Lowest level of an undecomino with free, attractive and hard walls

A · · · ·
B C D · ·
E F G H ·
I · · J K

In the union of these 11 unit squares, a particle has the energy ∫|∇ψ|² + ∮αψ², so that ∂ψ/∂n + αψ = 0 on the boundary. Here α = ∞ (hard, ψ = 0) along the bottom of I and the top of CD; α = −1 along the left of J, the bottom of JK and the top of K; and α = 0 (free, or Neumann) on every other wall. Bound the lowest eigenvalue λ, in the continuum, and decide its sign. Then bound the probabilities of some well-occupied squares.

Bounds, including those on probabilities, are rounded outwards (lower ones down, upper ones up). Gaps and the probabilities' ranges come from the printed numbers.

Along a straight run of squares, the energy per unit probability is at least the lowest level of an interval with the same length and end coefficients.

direction | runs | length | α at the ends | level ≥
along x | A, I | 1 | 0, 0 | 0
along x | BCD | 3 | 0, 0 | 0
along x | EFGH | 4 | 0, 0 | 0
along x | JK | 2 | −1, 0 | −1.067
along y | ABEI | 4 | 0, ∞ | 0.154
along y | CF, DG | 2 | 0, ∞ | 0.616
along y | HJ | 2 | −1, 0 | −1.067
along y | K | 1 | −1, −1 | −2.383

No square's two runs are cheaper than K's, so slicing gives λ ≥ −3.45.

From above, try a piecewise bilinear ψ with these corner values:

 0  0  ·  ·  ·  ·
 0  0  0  0  ·  ·
 0  0  0  1  2  ·
 0  0  0  4  5  7
 0  0  · 20  9  7

Summed over A to K, ∫|∇ψ|² = (0 + 0 + 0 + 4 + 0 + 0 + 60 + 60 + 0 + 894 + 40)/6 = 529/3 and ∫ψ² = (0 + 0 + 0 + 4 + 0 + 0 + 84 + 354 + 0 + 3660 + 1780)/36 = 2941/18. The integral of ψ² is 1459/3 where α = −1. So λ ≤ −5580/2941 ≤ −1.897.

Hersch's method gives each shared edge its own number p, and adds p∫ψ² over that edge to the energy on one side and −p∫ψ² on the other, which changes nothing in total. Each square then separates into intervals with these Robin coefficients at their ends (α at walls), and λ is at least the lowest square's level. The table gives each interval's two coefficients and its ground state, with rounded constants and coordinates measured within the square, and adds up the exact levels, each rounded down.

square | x ends: ground state | y ends: ground state | level ≥
A | (0, 0): 1 | (−1.3, 0): cosh(1.45(1−y)) | −2.106
B | (0, −1.3): cosh(1.45x) | (−0.6, 1.3): sinh(0.255(1−y) + 0.20) | −2.106 − 0.065 = −2.171
C | (1.3, −1.8): cosh(1.82x + 0.90) | (−0.6, ∞): sin(1.05(1−y)) | −3.298 + 1.108 = −2.190
D | (1.8, 0): cos(1.04(1−x)) | (−1.9, ∞): sinh(1.80(1−y)) | 1.091 − 3.236 = −2.145
E | (0, −1.9): cosh(1.97x) | (1.6, 0.6): cos(1.31y − 0.88) | −3.900 + 1.722 = −2.178
F | (1.9, −1.6): sinh(1.59x + 1.2) | (0, 0.6): cos(0.705y) | −2.523 + 0.497 = −2.026
G | (1.6, −1.8): cosh(1.81x + 1.4) | (0, 1.9): cos(1.06y) | −3.262 + 1.126 = −2.136
H | (1.8, 0): cos(1.04(1−x)) | (−1.7, 0): cosh(1.80(1−y)) | 1.091 − 3.227 = −2.136
I | (0, 0): 1 | (∞, −1.6): sinh(1.43y) | −2.031
J | (−1, −0.1): cosh(1.23(1−x) − 0.082) | (−1, 1.7): sinh(0.905(1−y) + 0.59) | −1.503 − 0.819 = −2.322
K | (0.1, 0): cos(0.311(1−x)) | (−1, −1): cosh(1.54y − 0.77) | 0.096 − 2.383 = −2.287

Hence λ ≥ −2.322, set by J. Subdividing tightens this. Each row below uses the optimal p on its grid for the lower bound, and Rayleigh–Ritz with piecewise biquadratic functions for the upper one. The best trial state's kinetic energy is 1.32. Graded parts grow as 1:3:5:… from both ends.

parts per side | numbers p | functions | lower | upper | gap/kinetic energy | time
1 | 12 | 57 | −2.300 | −2.169 | 9.9% | 9 ms
2 equal | 68 | 203 | −2.243 | −2.189 | 4.1% | 20 ms
4 graded | 312 | 759 | −2.213 | −2.196 | 1.3% | 40 ms
8 graded | 1328 | 2927 | −2.2025 | −2.1983 | 0.32% | 0.1 s
16 graded | 5472 | 11487 | −2.1997 | −2.1986 | 0.083% | 0.8 s

The attraction pulls λ below zero, which the bilinear trial state is the first to prove.

Add a potential ±v where the ground state has probability P. As a trial state it gives λ(±v) ≤ λ ± vP, so with λ ≤ −2.1986, Hersch's lower bounds on λ(+v) and λ(−v) confine P.

place | v | λ(+v) ≥ | λ(−v) ≥ | proved range of P | best trial state
J | 0.1 | −2.1458 | −2.2572 | 52.8% to 58.6% | 55.7%
K | 0.1 | −2.1620 | −2.2412 | 36.6% to 42.6% | 39.6%
H | 0.5 | −2.1818 | −2.2223 | 3.3% to 4.8% | 4.0%